24 particles with the Gaussian core exp(−2r²) in a periodic 2D cell

24 identical classical particles lie in a periodic cell of area 24, which is a rhombus with cos γ = 1/4. They and their images interact by v(r) = exp(−2r²). Enclose e₀, the least value of the energy per particle e.

Bounds, including those on the frustration, are rounded outwards (lower ones down, upper ones up). Gaps come from the printed bounds.

The edges are 4.979, 4.979, and the wave exp(2πik·x) with indices (n₁ n₂) has k² = q/46.476, where q = 2n₁² + 2n₂² − n₁n₂. Take Ewald's split v = s + w with w = v and s = 0, as this Gaussian is wide, and let a hat denote the Fourier transform. Then e = b + ½ Σ s(r) + ½ Σ m ŵ(k). The first sum is over a particle's partners and images, averaged over particles, and the second over k ≠ 0, with m = |Σ exp(2πik·x)|²/576. The constant is b = [ŵ(0) − w(0)]/2 = 0.285398. Both sums are nonnegative, so e₀ ≥ 0.2853.

A Bravais lattice fits if its reciprocal basis has integer indices with determinant ±24. The best found are:
basis | q | first three r (partners) | ½ Σ m ŵ | e, at most
(4 4) (1 −5) | 48, 57 | 1.016 (2), 1.107 (4), 1.814 (4) | 0.01700 | 0.30240
(2 −4) (5 2) | 48, 48 | 1.016 (4), 1.245 (2), 1.607 (2) | 0.019974 | 0.30538
(3 −3) (5 3) | 45, 53 | 0.984 (2), 1.068 (2), 1.21 (2) | 0.02002 | 0.30542
(1 5) (5 1) | 47, 47 | 1.006 (4), 1.312 (2), 1.524 (2) | 0.02171 | 0.30711
None of 304 numerical descents beats the first.

Following Delsarte and Yudin, move a function g(x) = Σ g_k cos(2πk·x)/24 from the first sum to the second. Both stay nonnegative if g lies below s summed over images and g_k ≥ −ŵ(k), and the bound rises by [g₀ − g(0)]/2. Linear programs find g, and Taylor bounds on boxes prove the inequality. Gaps are relative to the 0.0170 between b and the upper bound. Unused waves have g_k = 0, so their ½ Σ m ŵ is dropped, which is listed for the best trial on the same scale. The relaxed (dual) optimum can give an unused wave an impossible m ≤ −0.002, and the first with k² < 5.5 is named.
q up to | waves | lower bound | gap | dropped | violated | seconds
12 | 22 | no gain | – | 100% | m(3 −2) = −0.040 | 0.04
30 | 46 | no gain | – | 100% | m(6 3) = −0.0038 | 0.04
50 | 86 | 0.2900 | 73% | 43% | m(5 4) = −0.044 | 0.4
102 | 170 | 0.30174 | 3.9% | under 0.1% | m(6 −3) = −0.075 | 0.6
155 | 256 | 0.30211 | 1.7% | under 0.1% | m(7 −4) = −0.029 | 1.5
233 | 384 | 0.30213 | 1.6% | under 0.1% | m(11 0) = −0.023 | 1.4
So 0.30213 ≤ e₀ ≤ 0.30240.

Some waves of the best certificate, with m averaged over those related by symmetry (uncertified; 0 means zero within the solvers' tolerance):
indices | number | q | k | ŵ | ŵ + g_k | m, relaxed | m, trial
(1 0) | 4 | 2 | 0.207 | 1.27 | 1.14 | 0 | 0
(1 1) | 2 | 3 | 0.254 | 1.14 | 1.02 | 0 | 0
(1 −1) | 2 | 5 | 0.328 | 0.924 | 0.815 | 0 | 0
(3 −2) | 4 | 32 | 0.830 | 0.0525 | 0.0243 | 0 | 0
(4 0) | 4 | 32 | 0.830 | 0.0525 | 0.0242 | 0 | 0
(4 −1) | 4 | 38 | 0.904 | 0.0278 | 0.00850 | 0 | 0
(4 3) | 4 | 38 | 0.904 | 0.0278 | 0.00907 | 0 | 0
(3 −3) | 2 | 45 | 0.984 | 0.0132 | 0.00072 | 0 | 0
(5 1) | 4 | 47 | 1.006 | 0.0107 | 0 | 0.0061 | 0
(4 −2) | 4 | 48 | 1.016 | 0.00961 | 0 | 0.060 | 0
(4 4) | 2 | 48 | 1.016 | 0.00961 | 0 | 0.44 | 1
(5 2) | 4 | 48 | 1.016 | 0.00961 | 7.2×10⁻⁵ | 0 | 0
(5 0) | 4 | 50 | 1.037 | 0.00777 | 0 | 0.30 | 0
(5 3) | 4 | 53 | 1.068 | 0.00565 | 0 | 0.085 | 0
(5 −1) | 4 | 57 | 1.107 | 0.00370 | 0 | 0.62 | 1
(4 −3) | 4 | 62 | 1.155 | 0.00217 | 0 | 0.014 | 0
(5 4) | 4 | 62 | 1.155 | 0.00217 | 0 | 0.21 | 0
(5 −2) | 4 | 68 | 1.210 | 0.00115 | 0.00059 | 0 | 0
(6 1) | 4 | 68 | 1.210 | 0.00115 | 0.00022 | 0 | 0
(6 2) | 4 | 68 | 1.210 | 0.00115 | 0.00038 | 0 | 0
Over all waves, and from unrounded values, the trial's ½ Σ (ŵ + g_k) m is under 1% of the gap, and its pairs' s − g is the rest.

The infinite triangular crystal has e = 0.301194. This cell provably frustrates it, by between 0.00093 and 0.0013 per particle.